Weighted Anderson clusters for the spin-1 Heisenberg comb with biquadratic exchange

Each cell n ∈ ℤ has spins aₙ and bₙ of length 1 (ħ = 1), and

H = Σₙ [aₙ·aₙ₊₁ + 2 aₙ·bₙ − (aₙ·aₙ₊₁)² − 2 (aₙ·bₙ)²].

Bound the ground-state energy per cell, e, by sharing each coupling among its copies in a finite cluster, equally and then optimally.

Gaps come from the printed, rounded bounds.

If the translates of K add up to H, then e is at least K's lowest level. All bounds are verified and rounded outwards. On the consecutive sites a₁, b₁, a₂, equal shares give

K = a₁·a₂ + 2 a₁·b₁ − (a₁·a₂)² − 2 (a₁·b₁)².

For total spin 1, with a₁ + b₁ of length 0, 1 or 2, the matrix is [[−40/3, −√3, −√5/3], [−√3, −13/2, −√15/2], [−√5/3, −√15/2, −25/6]]. The sectors of K begin at −6 for total spin 0 (1 multiplet), −13.895 for 1 (3), −3 − √3 ≈ −4.732 for 2 (2) and 0 for 3 (1). The lowest is a root of λ³ + 24λ² + 162λ + 300. So e ≥ −13.895.

On the consecutive sites a₁, b₁, a₂, b₂, a₃ (written a₁…a₃), equal shares give

K = (1/2) (a₁·a₂ + a₂·a₃) + a₁·b₁ + a₂·b₂ − (1/2) [(a₁·a₂)² + (a₂·a₃)²] − (a₁·b₁)² − (a₂·b₂)².

The lowest sectors of K begin at −10.134 for total spin 0 (6 multiplets), −13.739 for 1 (15), −10.223 for 2 (15) and −8.261 for 3 (10). So e ≥ −13.739.

The lowest multiplet has ⟨a₁·a₂⟩ = −0.30 and ⟨a₂·a₃⟩ = −0.67; ⟨a₁·b₁⟩ = −1.98 and ⟨a₂·b₂⟩ = −1.87; ⟨(a₁·a₂)²⟩ = 1.57 and ⟨(a₂·a₃)²⟩ = 1.94; ⟨(a₁·b₁)²⟩ = 3.95 and ⟨(a₂·b₂)²⟩ = 3.71. To first order, moving part of a positive coupling to a copy with a higher mean, or of a negative coupling to a copy with a lower mean, raises the level. Optimizing and rounding gives

K = 0.5 a₁·a₂ + 0.5 a₂·a₃ − 0.25 a₁·b₁ + 2.25 a₂·b₂ − 0.5 (a₁·a₂)² − 0.5 (a₂·a₃)² − 0.5 (a₁·b₁)² − 1.5 (a₂·b₂)².

The lowest sectors of K begin at −12.221 for total spin 0, −13.613 for 1, −12.823 for 2 and −13.001 for 3. So e ≥ −13.613. This cluster's −13.610 in the table below uses the shares before rounding.

Matrix-product states of bond dimension χ give e ≤ −11.311 (χ = 2), −13.531 (χ = 4), −13.566 (χ = 8), −13.5759 (χ = 16) and −13.5760 (χ = 32 to 48). For 8 of the 13 clusters tried, picked by their results, the table has the lower bound with equal shares, that level's total spin, and the bound with optimized shares. A gap is the distance to −13.5760 as a fraction of that bound's depth below the infinite-temperature energy of −4.

cluster | spins | states | equal shares | total spin | gap | optimized | gap | time
a₁b₁a₂ | 3 | 27 | −13.895 | 1 | 3.3% | −13.895 | 3.3% | 0.01 s
a₁…b₂ | 4 | 81 | −13.895 | 0 | 3.3% | −13.895 | 3.3% | 0.01 s
a₁…a₃ | 5 | 243 | −13.739 | 1 | 1.7% | −13.610 | 0.36% | 0.04 s
a₁…b₃ | 6 | 729 | −13.724 | 0 | 1.5% | −13.610 | 0.36% | 0.2 s
a₁…a₄ | 7 | 2187 | −13.685 | 1 | 1.1% | −13.5829 | 0.072% | 0.2 s
a₁…b₄ | 8 | 6561 | −13.673 | 0 | 1.0% | −13.5829 | 0.072% | 0.5 s
a₁…a₅ | 9 | 19683 | −13.658 | 1 | 0.86% | −13.5782 | 0.023% | 3 s
b₁…b₅ | 9 | 19683 | −13.673 | 1 | 1.0% | −13.5829 | 0.072% | 8 s

So −13.5782 ≤ e ≤ −13.5760. The lower bound comes from the row a₁…a₅, by a separate certificate that is not printed. Optimized, a₁…a₃ already beats the −13.658 of nine spins with equal shares. On a₁…a₄ optimizing gains 0.1021. With the rest kept equal, reweighting aₙ·aₙ₊₁ alone recovers 45% of the unrounded gain; aₙ·bₙ alone, 57%; (aₙ·aₙ₊₁)² alone, 43%; (aₙ·bₙ)² alone, 65% (separate gains need not add up).

On a₁…a₅, the rounded shares below, listed from left to right, prove e ≥ −13.5805. This cluster's −13.5782 in the table above uses the shares before rounding. At the optimum, some state of the lowest level gives all copies of a term one mean. The means are uncertified.

term | copies' means at equal shares | new shares | common mean at the optimum | trial state
aₙ·aₙ₊₁ | −0.29, −0.29, −0.30, −0.67 | 0.14, 0.36, 0.37, 0.13 | −0.297 | −0.291
aₙ·bₙ | −1.98, −1.96, −1.96, −1.87 | −0.01, 0.67, 0.68, 0.66 | −1.958 | −1.959
(aₙ·aₙ₊₁)² | 1.56, 1.56, 1.57, 1.94 | −0.15, −0.35, −0.35, −0.15 | 1.565 | 1.561
(aₙ·bₙ)² | 3.95, 3.90, 3.90, 3.71 | −0.01, −0.54, −0.92, −0.53 | 3.900 | 3.902

Periodic rings have the uncertified energies per cell −13.5473 for 3 cells (above [−13.5782, −13.5760]), −13.5813 for 4 (below) and −13.5750 for 5 (above).

With coupling J on (aₙ·bₙ)², the cluster a₁…a₃ has these rounded best shares. The upper bounds use χ ≤ 16.

J | equal-share bound | shares of aₙ·aₙ₊₁ | aₙ·bₙ | (aₙ·aₙ₊₁)² | (aₙ·bₙ)² | e ≥ | e ≤
−0.5 | −8.304 | 0.5, 0.5 | 0, 2 | −0.5, −0.5 | −0.25, −0.25 | −8.085 | −7.917
−1 | −10.01901 | 0.6, 0.4 | −0.2, 2.2 | −0.5, −0.5 | −0.3, −0.7 | −9.825 | −9.735
−3 | −17.616 | 0.5, 0.5 | −0.25, 2.25 | −0.5, −0.5 | −0.5, −2.5 | −17.525 | −17.506
−4 | −21.549 | 0.5, 0.5 | −0.25, 2.25 | −0.5, −0.5 | −0.5, −3.5 | −21.478 | −21.467